Quantum Max Cut on a graph with 9 vertices and 16 edges, with weights

On 9 qubits, hᵢⱼ = (1 − SWAPᵢⱼ)/2 projects on a singlet. Bound the top eigenvalue λ of Σ w hᵢⱼ over the 16 edges:
w = 3 on 1–2, 1–4, 2–3, 3–4, 5–7, 6–7, 7–8, 7–9
w = 2 on 1–6, 2–9, 3–8, 4–5
w = 1 on 5–6, 5–8, 6–9, 8–9

Bounds are rounded outwards (lower ones down, upper ones up). Percentages come from the printed bounds, and the share of λ that the matching achieves is rounded down.

Any state's score bounds λ from below. A maximum cut, {1,3,5,7,9} | {2,4,6,8}, misses 5–7, 7–9, and scores 30/2 as a product state. Singlets on the matching 1–4, 2–3, 5–6, 7–8 leave 1/4 on the other edges, and score 10 + 26/4 = 16.5.

From above, a star of d edges has Σh ≤ (d+1)/2, so the positive parts of 2⟨h⟩ − 1 form a fractional matching. Its dual, yᵢ + yⱼ ≥ w with y = 5/2 on {7}, 3/2 on {1,2,3,4} and 1/2 on {5,6,8,9}, gives λ ≤ (36 + 10.5)/2 = 23.25.

Squares of Hermitian operators are nonnegative, and expand by h² = h and {hᵢⱼ, hᵢₖ} = (hᵢⱼ + hᵢₖ − hⱼₖ)/2. Images are under the 8 symmetries generated by (2 4)(5 9) and (1 2)(3 4)(5 8)(6 9).
  (9 − 4(h₁₂ + h₁₄) − 6h₁₆)² = 81 − 36(h₁₂ + h₁₄) − 48h₁₆ − 8h₂₄ − 12(h₂₆ + h₄₆), weight 1, 4 images
  (2 − (h₅₇ + h₆₇ + h₇₈ + h₇₉))² = 4 − 1.5(h₅₇ + h₆₇ + h₇₈ + h₇₉) − 0.5(h₅₆ + h₅₈ + h₅₉ + h₆₈ + h₆₉ + h₈₉), weight 48
The weighted sum is ≥ 0, with constant 4×81 + 48×4 = 516. Dropping non-edges, each coefficient of −h should reach 24w:
  1–2, 1–4, 2–3, 3–4: 2×36 = 72
  1–6, 2–9, 3–8, 4–5: 48
  5–6, 5–8, 6–9, 8–9: 48×0.5 = 24
  5–7, 6–7, 7–8, 7–9: 48×1.5 = 72
So λ ≤ 516/24 = 21.5.

Diagonalization certifies 20.24852 ≤ λ ≤ 20.24853. Measured from the lower end, the stars are 15% off and these squares 6.2%. At level k of a hierarchy, a semidefinite program finds the best sum of squares of degree-k polynomials in Paulis or swaps:
  Pauli level 1 (9 moments): λ ≤ 29.3054, 45% off
  swap level 1 (73 moments): λ ≤ 20.7558, 2.5% off
  Pauli level 2 (73 moments): λ ≤ 20.4409, 0.95% off
  swap level 1 plus products of two edges (245 moments, 0.3 s): λ ≤ 20.24853, <0.001% off

Uncertified ⟨h⟩ at swap level 1 (in brackets, the top eigenstate), for one edge of each symmetry class: 0.65 (0.68) on 1–2, 0.63 (0.55) on 1–6, 0.43 (0.41) on 5–6, 0.52 (0.51) on 5–7. The relaxation puts 12.181 on the 36 pairs within {1…9}, where a total spin ≥ 1/2 allows (9 − 1)(9 + 3)/8 = 12. That constraint alone gives 20.6759, closing 16% of the gap.

Total spin 9/2 scores 0. For each lower total spin S, the top eigenvalue, and its bound from swap level 1 with ⟨hS²⟩ = S(S+1)⟨h⟩ imposed:
  S = 7/2, irrep [8,1], dimension 9 − 1 = 8: x/2 ≈ 7.760, where x² − 19x + 54 = 0; bound 7.833
  S = 5/2, irrep [7,2], dimension 36 − 9 = 27: 14.805; bound 15.003
  S = 3/2, irrep [6,3], dimension 84 − 36 = 48: 19.001; bound 19.256
  S = 1/2, irrep [5,4], dimension 126 − 84 = 42: 20.249; bound 20.647
Only S = 1/2 has a bound reaching λ.

By the printed squares alone, the matching achieves 16.5/21.5 ≥ 76.7% of λ.